How densely can bosons fill a Landau level with some angular momenta forbidden?

Bosons with four flavours occupy one Landau level of the infinite plane, with magnetic length 1, and m is a pair's relative angular momentum. We bound the greatest filling ν, in particles per flux quantum, at which (a) no pair has m = 0 or 3; (b) no pair has m = 0, 2 or 4; (c) no pair has m = 0, 1, 2, 3 or 4.

Ceilings on ν are rounded up, and ratios come from the printed numbers.

The guiding centres Rⱼ have a structure factor s = ⟨|Σⱼ exp(ik·Rⱼ)|²⟩/N ≥ 0, averaged over angles and without the mean density's peak. Write x = k² and [f] = ∫s f exp(−x/2) dx. A particle has on average aₘ = 2ν − 2(−1)ᵐ + [Lₘ] ≥ 0 partners of relative angular momentum m, with Laguerre's Lₘ(x). Swapping a pair's flavours gives (−1)ᵐ, so the SU(4) generators' structure factor, also nonnegative, has moments [Lₘ]′ = 15/2 + (3/4)aₘ for even m and −15/2 − (5/4)aₘ for odd m. A nonnegative function has a nonnegative moment, and adding amplitudes until only ν is left caps ν. Interval arithmetic proves each inequality for all x ≥ 0.

(a) a₀ = a₃ = 0. Laughlin's Π(zᵢ − zⱼ)², in one flavour, reaches ν = 1/2.
W = L₀ ≥ 0

So 0 ≤ [W] = 2 − 2ν, and ν ≤ 1.0000.

(b) a₀ = a₂ = a₄ = 0. Halperin's state, with powers 6 (like) and 5 (unlike), reaches ν = 4/21.
W = 0.4L₀ + 0.26L₂ + 0.34L₄ = 1 − 1.88x + 2.3x²/2 − 1.36x³/6 + 0.34x⁴/24 ≥ 0

x | 0.5 | 1 | 1.9 | 4 | 6.6 | 10 | 15.5
W | 0.32 | 0.06 | 0.21 | 1.00 | 0.40 | 12.20 | 222

So 0 ≤ [W] = 2 − 2ν, and ν ≤ 1.0000.

(c) a₀ = a₁ = a₂ = a₃ = a₄ = 0. Halperin's state, with powers 6 (like) and 5 (unlike), reaches ν = 4/21.
W = 0.459L₀ + 0.25L₁ + 0.167L₂ + 0.083L₃ + 0.042L₄ = 1.001 − 1.001x + 0.668x²/2 − 0.251x³/6 + 0.042x⁴/24 ≥ 0

x | 0.5 | 1.2 | 2.5 | 4 | 6.8 | 9.5 | 15
W | 0.579 | 0.212 | 0.001 | 0.112 | 0.226 | 0.022 | 8.542

So 0 ≤ [W] = 0.67 − 2.002ν, and ν ≤ 0.3347.

Optimized ceilings on ν follow, first from the pair constraints up to a given m, and last with one group of them left out.

Constraints | (a) | (b) | (c) | Time
m ≤ 3 | 1.0000 | – | – | 0.02 s
m ≤ 4 | – | 1.0000 | 0.3334 | 0.03 s
m ≤ 5 | 0.9916 | 1.0000 | 0.3334 | 0.04 s
m ≤ 7 | 0.9905 | 1.0000 | 0.3334 | 0.05 s
m ≤ 11 | 0.9900 | 0.8592 | 0.3241 | 0.09 s
m ≤ 15 | 0.9900 | 0.8246 | 0.3224 | 0.1 s
m ≤ 19 | 0.9899 | 0.8176 | 0.3222 | 0.1 s
m ≤ 19 without aₘ ≥ 0 | 0.9964 | 0.9414 | 0.3334 | –
m ≤ 19 without the flavour channel | 0.9899 | 1.0001 | 0.3222 | –

So the greatest filling lies (a) between 1/2 and 0.9899, a ratio of 1.98; (b) between 4/21 and 0.8176, a ratio of 4.29; (c) between 4/21 and 0.3222, a ratio of 1.69. With pair constraints alone, the relaxations' optima begin with these uncertified amplitudes, where 0 means under 0.0005:

m | 0 | 1 | 2 | 3 | 4 | 5 | 6 | 7 | 8 | 9
(a) aₘ | 0 | 3.72 | 1.37 | 0 | 6.07 | 0 | 0 | 1.63 | 7.40 | 0
(b) aₘ | 0 | 3.14 | 0 | 3.06 | 0 | 1.36 | 3.76 | 0 | 3.53 | 0
(c) aₘ | 0 | 0 | 0 | 0 | 0 | 5.26 | 0.70 | 0 | 0 | 0